A quantum dot of 23 unit cubes in three layers

Layer 1:
· · · · · · ·
· · A · · · ·
· · B · · · C
· · · · · · ·

Layer 2:
· D E F · · ·
· G H I J K L
M N O P Q R S
T U V · · · ·

Layer 3:
· · · · · · ·
· · · · W · ·
· · · · · · ·
· · · · · · ·

Layers are stacked along z, with x to the right and y up the page. Bound the lowest eigenvalue λ of the continuum −∇² in the union of A to W, with ψ = 0 on its surface. Where is the coarse lower bound's slack?

Bounds are rounded outwards (lower ones down, upper ones up). Gaps come from the printed bounds.

Enlarging the dot lowers λ, so the enclosing 7×4×3 box gives λ ≥ π²(1/49 + 1/16 + 1/9) ≥ 1.914. The ball of the same volume 23, with a radius just under 1.7642, lies lower too (Faber–Krahn), so λ ≥ π²/1.7642² ≥ 3.171. Along a wall-to-wall chord of length ℓ, the kinetic energy is at least π²/ℓ² per unit probability. Summed over the axis-parallel chords through a point, 1/ℓ² is 1/49 + 1/16 + 1/4 = 261/784 in O; 1/36 + 1/16 + 1/4 = 49/144 in H; 1/49 + 1/4 + 1/4 = 51/98 in S; 1/36 + 1/4 + 1/4 = 19/36 in J; 1/49 + 1/16 + 1 = 849/784 in N; 1/36 + 1/16 + 1 = 157/144 in G; and no less in A, B, C, D, E, F, I, K, L, M, P, Q, R, T, U, V and W. So λ ≥ 261π²/784 ≥ 3.285.

A plane section, which costs at least its own lowest level (certified separately), can replace two of the chords. Each cube then pays for its section and for the chord normal to it.

normal | sections and their lower bounds | a cheapest cube | λ ≥
x | ABEHOV 4.48; CLS, JQW 9.58; DGNU 10.48; FIP 10.96; KR, MT 12.33 | O: 4.48 + π²/49 | 4.68
y | AGHIJKLW 7.78; BCMNOPQRS 7.97; DEF, TUV 10.96 | G: 7.78 + π²/16 | 8.39
z | DEFGHIJKLMNOPQRSTUV 1.62; AB 12.33; C, W 19.73 | H: 1.62 + π²/4 | 4.08

The inscribed 3×3×1 box DEFGHINOP gives λ ≤ 11π²/9 ≤ 12.07. A better trial state mixes the normalized ground states of four boxes, each extended by zero: u₁ on DEFGHINOP (3×3×1, level 12.07), u₂ on GHIJKLNOPQRS (6×2×1, level 12.62), u₃ on MNOTUV (3×2×1, level 13.44) and u₄ on ABHO (1×2×2, level 14.81). Where they overlap, (∫uᵢuⱼ, ∫∇uᵢ·∇uⱼ) is (0.486, 5.47) for u₁u₂; (0.113, 0.737) for u₁u₃; (0.348, 1.63) for u₁u₄; (0.0827, 0.568) for u₂u₃; (0.219, 1.15) for u₂u₄; (0.0684, 0.0751) for u₃u₄. These are rounded to the safe side, and ψ = 10u₁ + 3u₂ + 4u₃ + 6u₄ has ∫ψ² ≥ 254.112 and ∫|∇ψ|² ≤ 2710.1768, so λ ≤ 10.67.

Hersch's method gives each shared face its own number p, and adds p∫ψ² over that face to the energy on one side and −p∫ψ² on the other, which changes nothing in total. Each cube then separates into intervals with these Robin coefficients at their ends (∞ at walls), and λ is at least the lowest cube's level. The table gives each interval's two coefficients and its ground state, with rounded constants and coordinates measured within the cube, and adds up the exact levels, each rounded down.

cube | x ends: ground state | y | z | level ≥
A | (∞, ∞): sin(πx) | (0.1, ∞): sin(1.63(1−y)) | (∞, −2): sinh(1.92z) | 9.86 + 2.66 − 3.67 = 8.85
B | (∞, ∞): sin(πx) | (∞, −0.1): sin(1.50y) | (∞, −1.9): sinh(1.80z) | 9.86 + 2.26 − 3.24 = 8.88
C | (∞, ∞): sin(πx) | (∞, ∞): sin(πy) | (∞, −3.3): sinh(3.29z) | 9.86 + 9.86 − 10.83 = 8.89
D | (∞, −1): x | (−1.3, ∞): sinh(0.978(1−y)) | (∞, ∞): sin(πz) | −0.96 + 9.86 = 8.90
E | (1, 0.8): cos(1.25x − 0.68) | (−1.7, ∞): sinh(1.55(1−y)) | (∞, ∞): sin(πz) | 1.55 − 2.42 + 9.86 = 8.99
F | (−0.8, ∞): sin(0.759(1−x)) | (−1.5, ∞): sinh(1.29(1−y)) | (∞, ∞): sin(πz) | 0.57 − 1.66 + 9.86 = 8.77
G | (∞, −1.6): sinh(1.43x) | (0, 1.3): cos(0.943y) | (∞, ∞): sin(πz) | −2.04 + 0.88 + 9.86 = 8.70
H | (1.6, 1.5): cos(1.56x − 0.80) | (0, 1.7): cos(1.03y) | (2, ∞): sin(2.29(1−z)) | 2.44 + 1.05 + 5.23 = 8.72
I | (−1.5, 1.2): cosh(1.52(1−x) + 1.1) | (0.2, 1.5): cos(1.11y − 0.18) | (∞, ∞): sin(πz) | −2.31 + 1.23 + 9.86 = 8.78
J | (−1.2, 2): sinh(1.13(1−x) + 0.64) | (0.9, ∞): sin(1.99(1−y)) | (∞, 3.3): sin(2.49z) | −1.29 + 3.97 + 6.22 = 8.90
K | (−2, 1.6): cosh(2.01(1−x) + 1.1) | (0.4, ∞): sin(1.79(1−y)) | (∞, ∞): sin(πz) | −4.04 + 3.20 + 9.86 = 9.02
L | (−1.6, ∞): sinh(1.43(1−x)) | (−0.6, ∞): sin(1.05(1−y)) | (∞, ∞): sin(πz) | −2.04 + 1.10 + 9.86 = 8.92
M | (∞, −2.3): sinh(2.25x) | (0.9, ∞): sin(1.99(1−y)) | (∞, ∞): sin(πz) | −5.06 + 3.97 + 9.86 = 8.77
N | (2.3, −1.4): sinh(1.35x + 0.67) | (1.1, 0): cos(0.890(1−y)) | (∞, ∞): sin(πz) | −1.83 + 0.79 + 9.86 = 8.82
O | (1.4, 1.7): cos(1.56x − 0.73) | (2.3, 0): cos(1.12(1−y)) | (1.9, ∞): sin(2.27(1−z)) | 2.43 + 1.25 + 5.14 = 8.82
P | (−1.7, 1.2): cosh(1.72(1−x) + 0.86) | (∞, −0.2): sin(1.43y) | (∞, ∞): sin(πz) | −2.96 + 2.05 + 9.86 = 8.95
Q | (−1.2, 1.6): sinh(1.16(1−x) + 0.92) | (∞, −0.9): sin(0.542y) | (∞, ∞): sin(πz) | −1.36 + 0.29 + 9.86 = 8.79
R | (−1.6, 1.3): cosh(1.61(1−x) + 1.1) | (∞, −0.4): sin(1.26y) | (∞, ∞): sin(πz) | −2.61 + 1.59 + 9.86 = 8.84
S | (−1.3, ∞): sinh(0.978(1−x)) | (∞, 0.6): sin(1.88y) | (3.3, ∞): sin(2.49(1−z)) | −0.96 + 3.53 + 6.22 = 8.79
T | (∞, −1.4): sinh(1.14x) | (∞, −0.9): sin(0.542y) | (∞, ∞): sin(πz) | −1.31 + 0.29 + 9.86 = 8.84
U | (1.4, −0.9): sinh(0.809x + 0.66) | (∞, −1.1): sinh(0.553y) | (∞, ∞): sin(πz) | −0.66 − 0.31 + 9.86 = 8.89
V | (0.9, ∞): sin(1.99(1−x)) | (∞, −2.3): sinh(2.25y) | (∞, ∞): sin(πz) | 3.97 − 5.06 + 9.86 = 8.77
W | (∞, ∞): sin(πx) | (∞, ∞): sin(πy) | (−3.3, ∞): sinh(3.29(1−z)) | 9.86 + 9.86 − 10.83 = 8.89

Hence λ ≥ 8.70, set by G, which beats the planes' 8.39. Subdividing tightens this. Each row below uses the optimal p on its grid for the lower bound, and Rayleigh–Ritz with piecewise triquadratic functions for the upper one. Graded parts grow as 1:3:5 from both ends.

parts per side | numbers p | functions | lower | upper | gap/upper | time
1 | 32 | 65 | 8.81 | 9.84 | 10% | 10 ms
2 equal | 404 | 939 | 8.97 | 9.69 | 7.4% | 60 ms
4 equal | 3824 | 9527 | 9.25 | 9.61 | 3.7% | 1.0 s
4 graded | 3824 | 9527 | 9.35 | 9.58 | 2.4% | 0.9 s
6 graded | 13572 | 34595 | 9.44 | 9.57 | 1.4% | 9.0 s

With undivided cubes, the best p makes all 23 levels equal, and their Lagrange multipliers act as probabilities. On the best trial state the 23 inequalities have a total slack of 9.57 − 8.81 ≈ 0.76. The shares, uncertified, are:

cube | multiplier | trial probability | slack
H | 31.1% | 33.1% | 40.5%
O | 27.1% | 27.7% | 35.5%
I | 6.6% | 6.7% | 3.1%
N | 5.8% | 5.7% | 3.4%
G | 5.1% | 5.4% | 2.7%
A | 6.5% | 5.2% | 4.7%
B | 6.1% | 4.7% | 3.4%
P | 4.0% | 4.1% | 2.7%
E | 2.9% | 3.0% | 1.2%
V | 1.5% | 1.2% | 1.4%
F | 0.8% | 0.8% | 0.1%
U | 0.9% | 0.8% | 0.1%
D | 0.7% | 0.7% | <0.1%
J | 0.4% | 0.4% | 0.9%
the other nine together | 0.5% | 0.5% | 0.3%